Building the Kantorovich potential of five electrons on 10 sites of a triangular lattice

A finite lattice model has five electrons, at most one per site. Along two unit vectors at 60°, the sites are A (2,0), B (3,0), C (1,1), D (2,1), E (3,1), F (0,2), G (1,2), H (2,2), J (0,3), K (1,3):

    A B
   C D E
  F G H
   J K

The Coulomb pair energy 60/r is rounded to w = 60, 35, 30, 23, 20 at squared distances r² = 1, 3, 4, 7, 9. The mean occupations are ρ = A 0.4, B 0.4, C 0.6, D 0.7, E 0.4, F 0.4, G 0.7, H 0.6, J 0.4, K 0.4. A plan is a mixture of configurations (lists of occupied sites) with these means, and V is the least mean repulsion of any plan. No quantum state with these occupations has less.

The pair energies are
   B  C  D  E  F  G  H  J  K
A 60 60 60 35 30 35 30 23 23
B    35 60 60 23 30 35 20 23
C       60 30 60 60 35 35 30
D          60 35 60 60 30 35
E             23 35 60 23 30
F                60 30 60 35
G                   60 60 60
H                      35 60
J                         60

Given any potential u on the sites, call a configuration's repulsion minus its sum of u its net energy. If c is the lowest of the 252 net energies, averaging gives V ≥ c + Σ u_i ρ_i. Start from u = 0. The lowest configurations are ABEFK, AEFJK, so V ≥ c = 60 + 35 + 30 + 23 + 60 + 23 + 23 + 23 + 30 + 35 = 342.

If every lowest configuration has at most k electrons in a set S, but ρ(S) > k, raising u on S by δ gains δ(ρ(S) − k), until a fuller configuration ties. Each step scans many sets for an S with a large gain. It lists the configurations that are lowest, then one that ties with them soonest and its present net energy.
1. S = DG has ρ = 1.4 but gets none from ABEFK, AEFJK. ADEFK has 1 there, at 366, so δ = 24. Now u = (0, 0, 0, 24, 0, 0, 24, 0, 0, 0), c = 342, V ≥ 375.6.
2. S = CDG has ρ = 2 but gets at most 1 from ABEFK, ADEFK, AEFGK, AEFJK. BCDJK has 2 there, at 388 − 24 = 364, so δ = 22. Now u = (0, 0, 22, 46, 0, 0, 46, 0, 0, 0), c = 320, V ≥ 397.6.
3. S = H has ρ = 0.6 but gets none from ADEFK, AEFGK, BCDJK, BCEGJ. BCDHJ has 1 there, at 405 − 22 − 46 = 337, so δ = 17. Now u = (0, 0, 22, 46, 0, 0, 46, 17, 0, 0), c = 320, V ≥ 407.8.
4. S = ACDFGH has ρ = 3.4 but gets at most 3 from ADEFK, AEFGK, BCDHJ, BCDJK, BCEGJ, BCGHJ. ABFGH has 4 there, at 393 − 46 − 17 = 330, so δ = 10. Now u = (10, 0, 32, 56, 0, 10, 56, 27, 0, 0), c = 290, V ≥ 411.8.
5. S = CDEGHK has ρ = 3.4 but gets at most 3 from ABFGH, ADEFK, ADFHJ, AEFGK, BCDHJ, BCGHJ. ACEGK has 4 there, at 398 − 10 − 32 − 56 = 300, so δ = 10. Now u = (10, 0, 42, 66, 10, 10, 66, 37, 0, 10), c = 260, V ≥ 415.8.
6. S = DG has ρ = 1.4 but gets 1 from ACEGK, ADEFK, AEFGK, BCDHJ, BCGHJ, CDEFK. CDEGK has 2 there, at 460 − 42 − 66 − 10 − 66 − 10 = 266, so δ = 6. Now u = (10, 0, 42, 72, 10, 10, 72, 37, 0, 10), c = 254, V ≥ 418.2.
7. S = ABCDEFGH has ρ = 4.2 but gets 4 from ACEGK, ADEFK, AEFGK, BCDHJ, BCGHJ, CDEFK, CDEGK. ADEFG has 5 there, at 433 − 10 − 72 − 10 − 10 − 72 = 259, so δ = 5. Now u = (15, 5, 47, 77, 15, 15, 77, 42, 0, 10), c = 234, V ≥ 419.2.

The lowest configurations can now be mixed into ρ, and such a plan attains the bound:
probability | configuration | repulsion | sum of u
0.3 | BCDHJ | 35 + 60 + 35 + 20 + 60 + 35 + 35 + 60 + 30 + 35 = 405 | 171
0.2 | ADFGH | 60 + 30 + 35 + 30 + 35 + 60 + 60 + 60 + 30 + 60 = 460 | 226
0.2 | AEFGK | 35 + 30 + 35 + 23 + 23 + 35 + 30 + 60 + 35 + 60 = 366 | 132
0.2 | CDEGK | 60 + 30 + 60 + 30 + 60 + 60 + 35 + 35 + 30 + 60 = 460 | 226
0.1 | BCGHJ | 35 + 30 + 35 + 20 + 60 + 35 + 35 + 60 + 60 + 35 = 405 | 171
Hence V = 0.3·405 + 0.2·460 + 0.2·366 + 0.2·460 + 0.1·405 = 419.2, which is 84.88 below the mean field, Σ_{i<j} w_ij ρ_i ρ_j = 504.08. Relative to that 84.88, the gap was 91% initially, 25% after step 2, 8.7% after step 4 and 1.2% after step 6.

Other starting points would have given:
trial potential | u, rounded | lowest | V ≥ | gap
the Hartree potential Σ_{j≠i} w_ij ρ_j | 189, 179, 205, 226, 189, 189, 226, 205, 179, 189 | ADEFK, AEFGK | 392 | 32%
the Fermi–Amaldi potential, 4/5 of Σ_{j≠i} w_ij ρ_j | 151, 144, 164, 181, 151, 151, 181, 164, 144, 151 | ADEFK, AEFGK | 388 | 37%
the potential of ρ less the one unit of charge nearest the site (its own first) | 153, 143, 181, 208, 153, 153, 208, 181, 143, 153 | ADEFK, AEFGK | 413.6 | 6.6%